A two-dimensional negative trion: a moment bootstrap for the energy, and which identities to add

Particles 1, 2 and 3 move in the xy plane with masses 1, 1 and 2 and charges −1, −1 and 1, and their centre of mass is at rest. The distances of 1 and 2 from 3 are a and b, and from each other u. Throughout, ∇² stands for Σ∇ᵢ²/mᵢ and ∇f·∇g for Σ∇ᵢf·∇ᵢg/mᵢ, summed over the moving particles. E is the ground-state energy. In units with ħ = 1, in which the Coulomb energy of unit charges at unit distance is 1,
  H = −∇²/2 + V, with V = −1/a − 1/b + 1/u.
A large variational calculation gives E ≈ −1.48618 (computed), and the continuum starts at −4/3. The task is to prove a lower bound without a basis set.

The configurations are |a − b| ≤ u ≤ a + b. The cosines of the triangle's angles at 1, 2 and 3 are c₁ = (a² + u² − b²)/(2au), c₂ = (b² + u² − a²)/(2bu) and c = (a² + b² − u²)/(2ab). The lowest state is unique and has no nodes, so it is a function of a, b and u that is symmetric in a and b. With Δ = ∇²,
  |∇a|² = 3/2, |∇b|² = 3/2, |∇u|² = 2, ∇a·∇b = c/2, ∇a·∇u = c₁, ∇b·∇u = c₂, Δa = 3/(2a), Δb = 3/(2b), Δu = 2/u.

Let ψ be the lowest state, ⟨X⟩ the mean of X with weight |ψ|², and g = ∇ ln ψ. For any function f, ⟨f(H − E)⟩ = 0, which after integrating by parts reads
  ⟨f|g|²/2 + f(V − E) − Δf/4⟩ = 0.
For any vector field Y, integrating by parts gives
  ⟨Y·g + div Y/2⟩ = 0,
where div(h∇v) = ∇h·∇v + hΔv. Here Y and ∇f must stay bounded near the charges, have no jumps, and grow at most like a power, so that no boundary term is left. The bootstrap keeps a few of these identities, forgets that they come from a wave function, and allows any probability distribution of the configuration and of g that satisfies them. The bound is the lowest energy of any allowed distribution. An identity that this distribution already satisfies can't improve it alone. One that it violates may not either, if other distributions tie with it. To prove a bound, add the identities with multipliers, so that f and Y become sums, and κ multiplies the virial theorem, ⟨|g|²/2 − V′/2⟩ = 0, where V′ is the derivative of V with respect to a dilation, which multiplies each term by its degree in length. Completing the square in g gives
  ⟨f(V − E) − κV′/2 − Δf/4 + div Y/2 − |Y|²/(2(f + κ))⟩ ≤ 0, provided that f ≥ 0 and f + κ ≥ 0.
So if the function in these brackets is nowhere negative with E₀ in place of E, then (E − E₀)⟨f⟩ ≥ 0, and E ≥ E₀. “Proved” means that this was verified rigorously for all configurations by Bernstein subdivision. Proved bounds are rounded down, and the gaps and their percentages come from the bounds and E as printed. Limits are for ε → 0⁺, and a vanishing probability can still add to a mean that is large there. The distributions are rounded, so they meet even the kept identities only to within about 3% of their terms.

Each round scans a list of 25 simple identities for single additions, taking each f with its matching Y. It also looks for groups, by adding all the identities up to some degree and, if they gain, dropping the least useful in turn. It sets aside additions that gain too little, are numerically doubtful, or would bring more than 8 new identities or 20 in all. Of the rest it keeps the one with the largest estimate of ln(old gap/new gap)/(n + 1), even if another has a better bound. Here n is the number of identities added, and the gap is to the computed E. Any other additions shown are picked afterwards, and only if their bounds are worse and don't nearly tie. The tests on the distributions also come afterwards, and play no part in the choice.

Start with (1) and (2):
  (1) f = 1: ⟨|g|²⟩/2 − ⟨1/a⟩ − ⟨1/b⟩ + ⟨1/u⟩ − E = 0.
  (2) Y = ∇a + ∇b: ⟨∇a·g⟩ + ⟨∇b·g⟩ + 3⟨1/a⟩/4 + 3⟨1/b⟩/4 = 0.
With f = 1 and Y = 1.34∇a + 1.34∇b, E ≥ −3.6 is proved, which leaves a gap of 2.1 to the computed E.
The allowed distribution with the lowest energy is about this one (computed), which no wave function has:
  probability 1 at a = 1/ε + 1, b = 1, u = 1/ε (particle 1 far away, in line on the same side of 3), with g = −1.34∇a − 1.34∇b
  probability 6.1ε at a = 1 + ε, b = ε, u = 1 (particle 2 at 3, in line on the same side of 3), with g = −1.34∇a − 1.34∇b

Round 1. Some of the candidate identities, tested on this distribution with E = −3.6:
  (3) Y = ∇u: ⟨∇u·g⟩ + ⟨1/u⟩ = 0.
    Here the left side is 0 + 0 ≈ 0.00.
  (4) The virial theorem, from ⟨[H, G]⟩ = 0 for the generator G of dilations: ⟨|g|²⟩/2 − ⟨1/a⟩/2 − ⟨1/b⟩/2 + ⟨1/u⟩/2 = 0.
    Here the left side is 3.59 + 0 − 3.55 + 0 ≈ 0.04.
  (5) f = a + b: ⟨(a + b)|g|²⟩/2 − 3⟨1/a⟩/8 − 3⟨1/b⟩/8 − 2 − ⟨a/b⟩ + ⟨a/u⟩ − ⟨b/a⟩ + ⟨b/u⟩ − E⟨a + b⟩ = 0.
    Here the left side tends to +∞.
  (6) Y = a∇b + b∇a: ⟨b∇a·g⟩ + ⟨a∇b·g⟩ + 3⟨a/b⟩/4 + 3⟨b/a⟩/4 + ⟨c⟩/2 = 0.
    Here the left side tends to −∞.
Adding identities to those kept so far would give (computed):
  (3): no gain (meaning under about 1% of what is left to gain)
  (4): no gain
  (5) and (6): E ≥ −2.09
Keep (5) and (6). With f = 1 + 1.08a + 1.08b and Y = (1.9 + 1.8b)∇a + (1.9 + 1.8a)∇b, E ≥ −2.11 is proved, which leaves a gap of 0.62.
The allowed distribution with the lowest energy is about this one (computed), which no wave function has:
  probability 0.87 at a = 1.08, b = 0.21, u = 0.87 (in line on the same side of 3), with g = −0.952∇a − 1.61∇b
  probability 0.13 at a = 0.4, b = 0.4, u = 0.68 (116° apart as seen from 3), with g = −1.41∇a − 1.41∇b
  probability 0.97ε² at a = ε + ε², b = ε², u = ε (both at 3, in line on the same side of 3), with g = −1.9∇a − 1.9∇b
  probability 0.3ε at a = 1/ε + 20, b = 20, u = 1/ε + 30 (particle 1 far away, 120° apart as seen from 3), with g = −1.67∇b

Round 2. Some of the candidate identities, tested on this distribution with E = −2.11:
  (7) f = u: ⟨u|g|²⟩/2 − ⟨1/u⟩/2 + 1 − ⟨u/a⟩ − ⟨u/b⟩ − E⟨u⟩ = 0.
    Here the left side is 3.42 − 0.60 + 1.00 − 0.92 − 3.84 + 2.42 ≈ 1.48.
  (8) Y = u∇a + u∇b: ⟨u∇a·g⟩ + ⟨u∇b·g⟩ + ⟨c₁ + c₂⟩/2 + 3⟨u/a⟩/4 + 3⟨u/b⟩/4 = 0.
    Here the left side is −1.72 − 3.10 + 0.11 + 0.69 + 2.88 ≈ −1.14.
  (9) Y = u∇u: ⟨u∇u·g⟩ + 2 = 0.
    Here the left side is 0.04 + 2.00 ≈ 2.04.
  (3) as above.
    Here the left side is 0.26 + 1.19 ≈ 1.45.
  (4) as above.
    Here the left side is 3.28 − 0.57 − 2.72 + 0.60 ≈ 0.59.
  (10) Y = a∇a + b∇b: ⟨a∇a·g⟩ + ⟨b∇b·g⟩ + 3 = 0.
    Here the left side is −2.07 − 0.62 + 3.00 ≈ 0.31.
Adding identities to those kept so far would give (computed):
  (3): E ≥ −2.03
  (4): E ≥ −2.02
  (10): no gain
  (7), (8) and (9): E ≥ −1.76
Keep (7), (8) and (9). Leaving one of them out would give, for example (computed):
  (7) and (8) alone: E ≥ −1.96
  (7) and (9) alone: E ≥ −1.83
With f = 1 + 1.71a + 1.71b + 1.95u and Y = (2.5 + 3.2b + 1.7u)∇a + (2.5 + 3.2a + 1.7u)∇b + u∇u, E ≥ −1.78 is proved, which leaves a gap of 0.29.

Round 3. Some of the candidate identities:
  (11) f = u²: ⟨u²|g|²⟩/2 − 2 − ⟨u²/a⟩ − ⟨u²/b⟩ + ⟨u⟩ − E⟨u²⟩ = 0.
  (12) Y = u²∇a + u²∇b: ⟨u²∇a·g⟩ + ⟨u²∇b·g⟩ + 3⟨u²/a⟩/4 + 3⟨u²/b⟩/4 + ⟨u(c₁ + c₂)⟩ = 0.
Adding identities to those kept so far would give (computed):
  (11) and (12): no gain
  (3): no gain
  (10): E ≥ −1.731
  (4): E ≥ −1.720
  (4) and (10): E ≥ −1.689
Keep (4) and (10). With f = 1 + 1.42a + 1.42b + 4.87u, Y = (4.5 − 1.8a + 4.4b + 4u)∇a + (4.5 + 4.4a − 1.8b + 4u)∇b + 1.6u∇u and κ = 3, E ≥ −1.7 is proved, which leaves a gap of 0.21.

Round 4. Some of the candidate identities:
  (13) f = a² + b²: ⟨(a² + b²)|g|²⟩/2 − 3 − ⟨a²/b⟩ + ⟨a²/u⟩ − ⟨a⟩ − ⟨b²/a⟩ + ⟨b²/u⟩ − ⟨b⟩ − E⟨a² + b²⟩ = 0.
  (14) Y = a²∇b + b²∇a: ⟨b²∇a·g⟩ + ⟨a²∇b·g⟩ + 3⟨a²/b⟩/4 + 3⟨b²/a⟩/4 + ⟨ac⟩/2 + ⟨bc⟩/2 = 0.
  (15) Y = a²∇a + b²∇b: ⟨a²∇a·g⟩ + ⟨b²∇b·g⟩ + 9⟨a⟩/4 + 9⟨b⟩/4 = 0.
Adding identities to those kept so far would give (computed):
  (3): E ≥ −1.675
  (13), (14) and (15): E ≥ −1.617
Keep (13), (14) and (15). Leaving one of them out would give, for example (computed):
  (13) and (14) alone: E ≥ −1.621
With f = 1 − 0.16a − 0.16b + 2.84u + 0.195a² + 0.195b², Y = (1.92 − 1.2a + 1.35b + 2.25u + 0.06a² + 0.26b²)∇a + (1.92 + 1.35a − 1.2b + 2.25u + 0.26a² + 0.06b²)∇b + 0.9u∇u and κ = 1, E ≥ −1.621 is proved, which leaves a gap of 0.13.

Round 5. Some of the candidate identities:
  (16) Y = au∇b + bu∇a: ⟨bu∇a·g⟩ + ⟨au∇b·g⟩ + 3⟨au/b⟩/4 + 3⟨bu/a⟩/4 + ⟨ac₂⟩/2 + ⟨bc₁⟩/2 + ⟨uc⟩/2 = 0.
Adding identities to those kept so far would give (computed):
  (3) and (11): E ≥ −1.584
  (16): E ≥ −1.615
Keep (3) and (11). Leaving one of them out would give, for example (computed):
  (11) alone: E ≥ −1.612
  (3) alone: E ≥ −1.598
With f = 1 + 0.488a + 0.488b + 2.14u + 0.527a² + 0.527b² − 0.13u², Y = (2.92 − 0.02a + 2.5b + u + 0.11a² + 0.53b²)∇a + (2.92 + 2.5a − 0.02b + u + 0.53a² + 0.11b²)∇b + (1.1u − 0.9)∇u and κ = 2, E ≥ −1.588 is proved, which leaves a gap of 0.10.

Round 6. Some of the candidate identities:
  (17) Y = ab∇a + ab∇b: ⟨ab∇a·g⟩ + ⟨ab∇b·g⟩ + ⟨a(6 + c)⟩/4 + ⟨b(6 + c)⟩/4 = 0.
  (18) f = au + bu: ⟨(au + bu)|g|²⟩/2 − ⟨c₁ + c₂⟩/2 − ⟨a/u⟩/2 − 3⟨u/a⟩/8 − ⟨b/u⟩/2 − 3⟨u/b⟩/8 + ⟨a⟩ − ⟨au/b⟩ − ⟨bu/a⟩ + ⟨b⟩ − 2⟨u⟩ − E⟨au + bu⟩ = 0.
  (19) Y = au∇a + bu∇b: ⟨au∇a·g⟩ + ⟨bu∇b·g⟩ + 3⟨u⟩ + ⟨ac₁⟩/2 + ⟨bc₂⟩/2 = 0.
  (20) f = ab: ⟨ab|g|²⟩/2 − 3⟨a/b⟩/8 − 3⟨b/a⟩/8 − ⟨a⟩ + ⟨ab/u⟩ − ⟨b⟩ − ⟨c⟩/4 − E⟨ab⟩ = 0.
  (21) Y = u²∇u: ⟨u²∇u·g⟩ + 3⟨u⟩ = 0.
Adding identities to those kept so far would give (computed):
  (17): no gain
  (12), (16), (18), (19) and (20): E ≥ −1.548
  (21): E ≥ −1.583
  (16), (18) and (19): E ≥ −1.580
Keep (12), (16), (18), (19) and (20). Leaving one of them out would give, for example (computed):
  (12), (16), (18) and (19) alone: E ≥ −1.562
  (12), (16), (18) and (20) alone: E ≥ −1.565
With f = 1 + 1.75a + 1.75b + 4.22u + 0.46a² − 0.8ab + 3.7au + 0.46b² + 3.7bu − 2.96u², Y = (6.62 − 0.5a + 5.01b + 4.4u − 1.6a² + 4au + 1.7b² + 2bu − 2.1u²)∇a + (6.62 + 5.01a − 0.5b + 4.4u + 1.7a² + 2au − 1.6b² + 4bu − 2.1u²)∇b + (1.5u − 2)∇u and κ = 6.6, E ≥ −1.551 is proved, which leaves a gap of 0.065.
One more round was tried, but did not end in a better proved bound.

With 19 identities, the gap is 3.1% of the first one, and 42% of the binding energy.